The shared deuteron in the enol of 2-chloromalonaldehyde

In the enol of 2-chloromalonaldehyde (SMILES O=C/C(Cl)=C\O), let x be the part of the nuclei's displacement that changes sign when the deuteron moves from one O to the other, and y the accompanying part that does not, in mass-weighted units of 0.553 and 0.672 √u Å. In cm⁻¹, on the whole plane,

H = −55.2 ∂²/∂x² − 37.3 ∂²/∂y² + V(x) + 3870(y − x²)², V = −2786x² + 1712x⁴.

The surface was fitted to MP2/def2-TZVP energies near the valley, for |x| ≤ 1 (rms error 80 cm⁻¹); the rounded numbers define H. With other modes frozen and an approximate barrier, its splittings can be far from the molecule's. Bound the lowest levels that are even and odd in x, E₀ and E₁, and δ = E₁ − E₀. All claims are about this model, not about experiment.

Bounds, including intermediate ones, derived ones and any figure marked "at least", are rounded outwards (lower ones down, upper ones up). Percentages and values of δ come from the printed numbers.

The valley y = x² has minima of −1133.4 at x = ±0.902. At each x, the motion in y is an oscillator with ground energy √(37.3·3870) ≥ 379.935. Replacing it by that number lowers H (Brattsev and Epstein's form of the Born–Oppenheimer bound). The remaining −55.2 d²/dx² + V has certified levels above −631.772 and −607.714, so E₀ and E₁ are at least −251.837 and −227.779.

The same oscillator state, f(x)exp(−a(y − x²)²/2) with a = √(3870/37.3), gives Born and Huang's upper bounds. Its dependence on x adds 2·55.2·ax² ≤ 1124.6x² to V, and the levels are at most 269.377 and 432.910. Holding the Gaussian at y = 0.56 instead turns V into 1213.632 − 7120.4x² + 5582x⁴, and gives 153.827 and 165.399.

For a convergent lower bound, set aside 0.2 of the spring as a fixed oscillator:

3870(y − x²)² = 774(y − 0.56)² + 3096S² − (774/0.8)(x² − 0.56)², S = y − 0.56 − (x² − 0.56)/0.8.

V plus the negative term is about −20434.69 + 6040.4x² + 744.5(x² − 5.2)². So H is two oscillators, with quanta 1154.9 and 339.82, plus squares. Bazley and Fox's S² ≥ SPS, with P the projector on products of N states in x, of one parity, and L in y, and the like for the other square, leaves a finite matrix. The upper ends are Ritz values in (N + 1) × (L + 1) states. Past 8 × 6, each row is the tightest on E₀ of three sizes tried.

N × L | E₀ | E₁ | δ | time
3 × 2 | [−12470, 67] | [−11183, 86] | [−11250, 12556] | 20 ms
4 × 3 | [−9869, 22] | [−8528, 52] | [−8550, 9921] | 20 ms
6 × 4 | [−4530, 11] | [−3389, 44] | [−3400, 4574] | 30 ms
8 × 6 | [7.6, 9.1] | [40.5, 41.8] | [31.4, 34.2] | 40 ms
11 × 8 | [8.797, 8.872] | [41.486, 41.562] | [32.61, 32.77] | 70 ms
11 × 14 | [8.8539, 8.8553] | [41.54640, 41.54725] | [32.6911, 32.6934] | 100 ms

This passes the adiabatic lower bound at 8 × 6. Relative to the zero-point energy 1140, that bound is off by 23%, Born and Huang's by 23% and the fixed Gaussian's by 13%. For this model of the enol of 2-chloromalonaldehyde with a deuteron, the best bounds above give 32.6911 ≤ δ ≤ 32.6934. Differences of one-sided bounds are not bounds: the valley alone gives δ ≈ 24.058 (too low), Born and Huang's state gives δ ≈ 163.533 (too high) and the fixed Gaussian gives δ ≈ 11.572 (too low). E₀ lies below the saddle's energy plus the zero-point energy in y, by at least 370.

Gaps and ratios use the printed bounds unless stated. Intermediate decimals and uncertified values are each rounded from full precision.